Torsional levels of ethyl hypofluorite

Let φ be the F–O–C–C dihedral angle of ethyl hypofluorite (SMILES CCOF). In cm⁻¹, on 2π-periodic functions,

H = −(d/dφ)F(d/dφ) + V, F = 1.95 + 0.38 cos φ + 0.29 cos 2φ + 0.1 cos 3φ,
V = 872 + 369 cos φ + 247 cos 2φ + 771 cos 3φ + 21 cos 4φ.

V was fitted to MP2/def2-TZVPP energies along a relaxed scan (rms error 4 cm⁻¹), and F to the inverse reduced moment of inertia; the rounded numbers define H. Let E₀ < E₁ < … be the levels whose states are even in φ. Bound the ground level E₀ and the spacings above it, and find what they prove about the shape of ethyl hypofluorite. All claims are about this model, not about experiment.

Bounds, including derived ones, the tabulated min U and any figure marked "at least", are rounded outwards (lower ones down, upper ones up). Percentages come from the printed numbers.

Between 0° and 180°, V peaks at 0° (2280.0) and 120° (1324.6). The well at 65° has V = 120.734 and V″ = 7218.25, so its harmonic quantum is √(2·1.82451·7218.25) = 162.295 and its harmonic ground level 201.882. The well at 180° has V = 0.000 and V″ = 5984.00, so its harmonic quantum is √(2·1.76000·5984.00) = 145.133 and its harmonic ground level 72.567.

For any S(φ), Barta's inequality with exp S gives E₀ ≥ min U, where U = V − (FS′)′ − FS′². A cosine series S makes U a polynomial in cos φ, whose minimum is checked by Sturm's theorem.

S = −8 cos φ gives U ≈ 814.2 + 350.1 cos φ + 297.9 cos 2φ + 770.4 cos 3φ + 24.0 cos 4φ + 1.6 cos 5φ, with the minima 23.3 at 66° and 14.1 at 180°.

S = −13.3 cos φ + 6.83 cos 2φ gives a U with the minima 71.524 at 67° and 71.424 at 174°.

S = −12.71 cos φ + 7.51 cos 2φ + 0.233 cos 3φ gives a U with the minima 71.499 at 66° and 71.487 at 174°.

cosines in S | best min U found | distance to the upper bound 71.606213, relative to the zero-point energy 71.6 | time
1 | 14.0 | 80% | 60 ms
2 | 71.42 | 0.26% | 100 ms
3 | 71.48 | 0.18% | 200 ms
4 | 71.6003 | 0.0083% | 200 ms
6 | 71.606206 | 9.8×10⁻⁶% | 500 ms

Excited levels need another argument. Keep cos mφ for m ≤ M. Within the omitted waves H ≥ 1.65m², and only the first 4 of them couple back, so a finite matrix bounds every level from below. That floor passes E₁ only from m ≈ √(201.3/1.65) = 11.0. The upper ends are Ritz values, and the results after this table use M = 36.

M | E₀ | E₁ | time
6 | [−179, 130] | [−86, 265] | 7 ms
12 | [−1, 75] | [67, 207] | 10 ms
18 | [71.50, 71.66] | [200.3, 201.4] | 20 ms
24 | [71.60605, 71.60638] | [201.2501, 201.2516] | 20 ms
30 | [71.606212, 71.606213] | [201.250915, 201.250917] | 30 ms
36 | [71.606212, 71.606213] | [201.250916, 201.250917] | 40 ms

In this table Barta's bound with 4 cosines is passed at M = 24. The lowest harmonic level, 72.567, is too high by at least 0.96.

With E₁ in [201.250916, 201.250917], the spacing E₁ − E₀ is 129.64 to 129.65. The same truncation works in the other sector, where the bounds are subtracted before rounding. Among sin mφ, the lowest level is 129.64 to 129.65 above E₀. E₀ is about 1253.0 below the lowest peak, at 120°.

Which levels belong to the well at 65°? A Ritz vector's residual, over the certified distance to the neighbouring levels, bounds the error in any probability (Davis–Kahan), here by 2×10⁻⁵. The weights from 0° to 120°, with its symmetric images, are:

level | energy | weight
E₀ | [71.606212, 71.606213] | ≤ 0.001
E₁ | [201.250916, 201.250917] | ≥ 0.999

So E₁ is the first of these levels to lie mostly in that range, and it is below the well's rim, 1324.6. That conformer of ethyl hypofluorite is 129.64 to 129.65 cm⁻¹ above the ground level. Against the well at 180°, the minima alone would say 120.73, and the harmonic levels 129.32.

Gaps and ratios use the printed bounds unless stated. Intermediate decimals and uncertified values are each rounded from full precision, but the harmonic levels and the differences between wells use the printed ones.